Two equal rooms joined by two doors

The hard box 0 < x < 20, 0 < y < 10 has a thin hard wall at x = 10, open for 0 < y < 1 and 5 < y < 8. Bound the lowest levels of the continuum −∇².

Bounds, including those on the lowest level's shift, are rounded outwards (lower ones down, upper ones up). Gaps and the shift come from the printed numbers.

Without the wall, the first levels are π²/80 = 0.1234 and π²/50 = 0.197392. With the doors shut, the first is π²/50 = 0.197392. At energy E, the mode sin qy with q = mπ/10 has κ = √(q² − E), and with unit value at the wall and zero at both ends, its slope drops there by D = 2κ coth 10κ.

Weinstein's method lowers the levels by relaxing ψ = 0 on the wall to the single condition ∫gψ dy = 0. Take g = 2 on (1.25, 4.75), 12 on (4.75, 5), 9 on (8, 8.25) and 1 on (8.25, 10), so that G = ∫g sin qy dy = [2 cos(5q/4) + 10 cos(19q/4) − 12 cos(5q) + 9 cos(8q) − 8 cos(33q/4) − cos(10q)]/q. At E = 0.183:

m | κ | D | G | G²/D ≤
1 | 0.29035i | −2.393 | 10.098 | −42.61
2 | 0.4602 | 0.9206 | 2.684 | 7.83
3 | 0.8398 | 1.680 | 1.681 | 1.69
4 | 1.1816 | 2.363 | −4.829 | 9.87
5 | 1.5114 | 3.023 | 3.610 | 4.32
6 | 1.836 | 3.672 | 0.688 | 0.13
7 | 2.157 | 4.314 | −4.263 | 4.22
8 | 2.4766 | 4.953 | −0.659 | 0.09
9 | 2.795 | 5.590 | 0.082 | 0.01
10 | 3.1123 | 6.225 | 1.865 | 0.56

The later terms add at most 12.14, for a total of at most −1.75. A negative total means that the constraint removes the one level below E, so λ₁ ≥ 0.183. From above, let ψ solve −∇²ψ = Eψ in each room. Across the doors it is piecewise linear, with 0 at the ends and 0 at 0.5, 5 at 5.5, 6 at 6.5 and 4 at 7.5. Its transform is F = [−10 sin(5q) + 9 sin(11q/2) + 3 sin(13q/2) + 6 sin(15q/2) − 8 sin(8q)]/q². At E = 0.187:

m | κ | D | F | F²D ≤
1 | 0.29716i | −3.4624 | 11.1714 | −432.1
2 | 0.45583 | 0.9119 | −9.118 | 75.9
3 | 0.8374 | 1.675 | −2.087 | 7.3
4 | 1.180 | 2.360 | 8.135 | 156.2
5 | 1.510 | 3.020 | −4.053 | 49.7
6 | 1.8347 | 3.669 | −1.945 | 13.9
7 | 2.156 | 4.312 | 2.532 | 27.7
8 | 2.476 | 4.952 | −0.129 | 0.1
9 | 2.794 | 5.588 | −0.126 | 0.1
10 | 3.1117 | 6.223 | −1.216 | 9.3

The later terms add at most 58.7, for a total of at most −33.2. This has the sign of ∫|∇ψ|² − Eψ², so λ₁ ≤ 0.187. With several functions of each kind the sums become matrices, whose negative eigenvalues count the levels. The first row below starts afresh, with a constant g on each piece of wall and a single hat function in each door, and later rows subdivide these, most finely near the wall's tips. Levels that the first row already fixes to within 0.05% are left out.

functions g, ψ | λ₁ | λ₃ | λ₄ | λ₁'s gap/shift | time
2, 2 | 0.176 to 0.189 | 0.392 to 0.448 | 0.4920 to 0.4934 | 106% | 0.2 s
10, 7 | 0.1845 to 0.1858 | 0.4286 to 0.4340 | 0.4922 to 0.4926 | 11% | 0.2 s
19, 16 | 0.18499 to 0.18528 | 0.4306 to 0.4320 | 0.4923 to 0.4925 | 2.4% | 0.3 s
36, 35 | 0.185120 to 0.185146 | 0.4312 to 0.4314 | 0.4924 to 0.4925 | 0.21% | 0.5 s

The shift of λ₁ from the shut room is 0.01224 to 0.01228, and the table divides by the first. This shift is also the splitting from the lowest odd state, since that ignores the doors.